Delsarte–Yudin bounds for 256 particles on the sphere S²² with the long-range repulsion −r

N = 256 classical particles lie on the unit sphere in ℝ²³, and r is the chord between two. The energy E sums −r over all 32640 pairs, and E₀ is its minimum.

Bounds are rounded outwards (lower ones down, upper ones up). Gaps come from the printed bounds.

With t = x·y = 1 − r²/2, a pair has f(t) = −(2 − 2t)^(1/2). The zonal polynomials of S²² are P₁ = t, P₂ = (23t² − 1)/22, P₃ = (25t³ − 3t)/22, P₄ = (225t⁴ − 50t² + 1)/176, … By the addition theorem, each structure factor S_k = 1 + (1/128) Σ_pairs P_k(t) is a sum of squares. For h = Σ c_k P_k,
E = 32768 c₀ − 128 h(1) + Σ_pairs (f − h) + 128 Σ_(k≥1) c_k S_k,
so E₀ ≥ 32768 c₀ − 128 h(1) if h ≤ f and c₁, c₂, … ≥ 0.

Where should h touch f? The uniform moments are ⟨t^j⟩ = 0, 1/23, 0, 3/575, … If S₁ to S_m vanished, a particle's 255 partners would have Σ t^j = 256⟨t^j⟩ − 1 = −1, 233/23, −1, 193/575, … up to j = m. Rule m, the Gauss or Radau quadrature for these sums, puts w partners at each root t of a polynomial. As f's derivatives are nonnegative, its Hermite interpolant there is an h ≤ f. Each has c_k ≥ 0, and proves E₀ ≥ 128 Σ w f. The last column is the rule's own 1 + Σ w P_(m+1)(t), which no real configuration can make negative. All entries are calculated from the unrounded t and w.
m | polynomial | t (w) | f(t) | lower bound | S_(m+1)
1 | 255t + 1 | −0.004 (255) | −1.417 | −46251 | −11
2 | (t + 1)(2921t − 105) | −1 (9.81), 0.036 (245.19) | −2.000, −1.389 | −46090.8 | −10
3 | 2668t² + 253t − 105 | −0.251 (100.31), 0.157 (154.69) | −1.582, −1.299 | −46029.38 | 0.20
At m = 4 the rule needs w = −0.22 at t = −1. Rule 3 has S₅ = 1.4, S₆ = 1.2, S₇ = 0.89, S₈ = 0.94, S₉ = 1.0, and nothing negative up to k = 16, so by duality those degrees add nothing.

For an explicit h of degree 3, round the nodes to −0.25, −0.25, 0.15, 0.15 (doubled where h is tangent). Calculated unrounded and shown to 6 decimals, f's divided differences are
order 0: −1.581139, −1.581139, −1.30384, −1.30384
order 1: 0.632456, 0.693246, 0.766965
order 2: 0.151976, 0.184298
order 3: 0.080805
h = −1.581139 + 0.632456(t + 0.25) + 0.151976(t + 0.25)² + 0.080805(t + 0.25)²(t − 0.15)
= −1.414284 + 0.707433t + 0.180258t² + 0.080805t³
= −1.406447 + 0.71713 P₁ + 0.17242 P₂ + 0.071108 P₃.
Here f − h = (t + 0.25)²(t − 0.15)² f⁽⁴⁾(ξ)/24 ≥ 0, h(1) = −0.44579 and E₀ ≥ −46029.4.

The best of 23 numerical descents has, numerically, 256 inequivalent sites, with t from −0.447 to 0.326. Its verified energy gives −46029.38 ≤ E₀ ≤ −46027.85. Random positions average −45898.6, so the correlation energy (the amount that the upper bound saves) is 129.3. Relative to the correlation energy, the gap is 173% at degree 1, 49% at 2 and 1.2% at 3.

Of the remaining gap of 1.53, Σ (f − h) supplies 98.0% (all shares are uncertified, and from unrounded values). Here the trial's pairs are assigned to the relaxed optimum's nearest shell in t:
r | partners, relaxed | partners, trial | share of gap
1.299 | 155 | 156.63 | 57.4%
1.582 | 100 | 98.37 | 40.6%
The S_k supply 2.0%. Forbidding P_k at degree 3 adds the last column to the relative gap. A 0 means zero within the solvers' tolerance.
k | c_k | relaxed S_k | trial S_k | share of gap | loss
1 | 0.717 | 0 | 1.1×10⁻¹¹ | under 0.1% | 6100%
2 | 0.173 | 0 | 2.8×10⁻⁵ | under 0.1% | 171%
3 | 0.0717 | 0 | 0.0033 | 2.0% | 47%

No slack term can exceed the gap, so a ground state has S₁ ≤ 1.53/(128c₁) ≤ 0.017, or |Σx| ≤ 2.1.